The lowest F° level of four bosons on a centre of charge 10, by projecting the repulsion

Four identical spinless bosons of unit mass and charge −1 move around a fixed charge Z = 10. In the continuum and in atomic units, H = Σᵢ(pᵢ²/2 − 10/rᵢ) + Σᵢ<ⱼ 1/rᵢⱼ. The sector F° has L = 3 and odd parity, with multiplets at E₁ ≤ E₂ ≤ …. Enclose E₁.

Bounds and ranges are rounded outwards (lower ends down, upper ends up), with the blocks' levels rounded down. The shares kept and each step's gap come from the printed numbers.

Without repulsion the orbitals lie at −50/n², and F° begins with 1s³4f at −153.125; 1s³5f at −152. So E₁ ≥ −153.125. As Z → ∞ the lowest level becomes 1s³4f. The hydrogenic Slater integrals of 1s³4f, in units of Z, are F⁰ = 5/8 for 1s²; F⁰ = 122069/1953125, G³ = 704/48828125 for 1s4f.

For a projector P on pair functions, Cauchy–Schwarz gives 1/r₁₂ ≥ P(P r₁₂ P)⁻¹P (Bazley). With a single function this replaces ⟨1/r₁₂⟩ by 1/⟨r₁₂⟩. At Z = 10 the six pairs of 1s³4f F° are:
pair | number | ⟨1/r₁₂⟩ | ⟨r₁₂⟩ | share kept
1s² S | 3 | F⁰ = 6.250 | 0.2188 | 73%
1s4f F° | 3 | F⁰ + G³/7 = 0.6250 | 1.806 | 89%
Summed over pairs, that keeps 15.4 of a repulsion of 20.6.

Let P cover all pairs from 1s, 4f, so that a boson outside this set feels no repulsion. Lower all omitted orbitals of each l to the first of them, written for instance ≥5f (Fox). This comparison Hamiltonian splits into blocks. The inner block, with all four in the set, has three states, starting at −137.750. The others have infinitely degenerate levels. Here are the lowest few, one for each symmetry of the core, which is named by its largest component:
1s³ S + ≥5f: −136.286 − 50/25 ≥ −138.286
1s² S + ≥2p, ≥3d: −95.429 − 50/4 − 50/9 ≥ −113.485
The first undercuts −137.750, so E₁ ≥ −138.286.

Next we add hydrogenic shells or compact orbitals r^(l+j) exp(−20r), j = 0, 1, …, whose one-boson levels are also replaced by lower bounds. Compact (1,1) means one s and one p in all. At each step E₁ lies above the lesser of the two block columns, and below full CI in the same orbitals, all verified in interval arithmetic. Gaps are relative to 19.547, the best CI energy's rise above −153.125, and times leave out the integrals and the other moves.
step | added | states | inner block's lowest level | lowest other block | CI | gap | seconds | other moves tried, and their gaps
1 | 1s, 4f | 3 | −137.750 | S + ≥5f at −138.286 | −132.499 | 30% | 0.1 | –
2 | compact (1,1) | 18 | −135.032 | S + ≥5f at −135.567 | −132.805 | 14% | 0.05 | 5f: 26%
3 | compact (2,2,1) | 165 | −134.183 | S + ≥5f at −134.718 | −133.148 | 8.0% | 0.2 | 5f: 10%
4 | 5f | 376 | −134.257 | S + ≥6f at −134.107 | −133.425 | 4.3% | 0.4 | compact (3,3,2,1): 6.1%
5 | compact (3,3,2,1) | 2106 | −133.999 | S + ≥6f at −133.849 | −133.539 | 2.4% | 0.4 | 6f: 4.2%
6 | compact (5,4,3,2) | 7704 | −133.895 | S + ≥6f at −133.746 | −133.574 | 1.6% | 1.0 | 6f: 2.3%
7 | compact (7,6,5,4,3) | 78250 | −133.800 | S + ≥6f at −133.650 | −133.578 | 1.1% | 15 | 6f: 1.6%
Step 4 moves the limiting block's ≥5f to ≥6f, worth 50(1/25 − 1/36) = 0.611, and the bound, now set by the inner block, gains 0.461. Thus −133.800 ≤ E₁ ≤ −133.578, from step 7.

These diagnostics are uncertified, and use unrounded values. The last CI state's repulsion of 18.4 comes mainly from the pair symmetries below. The fourth column is the share that the projection misses in each step's own CI state. The last is how far the lowest inner level, whichever state that then is, falls if this symmetry's repulsion is dropped.
symmetry | pairs | repulsion | missed at steps 1–7 | fall
S | 3.00 | 17.1 | 27%, 6.6%, 3.1%, 3.1%, 2.2%, 1.8%, 1.2% | 17.7
F° | 3.00 | 1.29 | 11%, 11%, 11%, 0.74%, 0.74%, 0.72%, 0.59% | 1.59
In all 0.22 is missed, 96% of it in S pairs, against a last gap of 0.222. Traces aside, the CI state (in brackets, the inner block's) has 2.999 (2.999) s and 1.000 (1.000) f bosons, and in unscreened orbitals it includes 71% (76%) 1s³4f and 27% (23%) 1s³5f.

The F° continuum starts at the lowest S level of three bosons, which a separate calculation puts in [−132.06, −132.05]. So E₁ is bound by 1.51 to 1.75. With the inner block's next level in place of its lowest, the best step gives only E₂ ≥ −133.650, which proves no gap above E₁.

Beyond first order, Δ = E₁ + (49/32)Z² − 2.06250Z lies in [−1.300, −1.078]. Projection and CI at other charges give:
Z = 6 (1s, 4f–7f + 25 compact): E₁ in [−43.940, −43.830], Δ in [−1.190, −1.080]
Z = 18 (1s, 4f–5f + 25 compact): E₁ in [−460.562, −460.047], Δ in [−1.562, −1.047]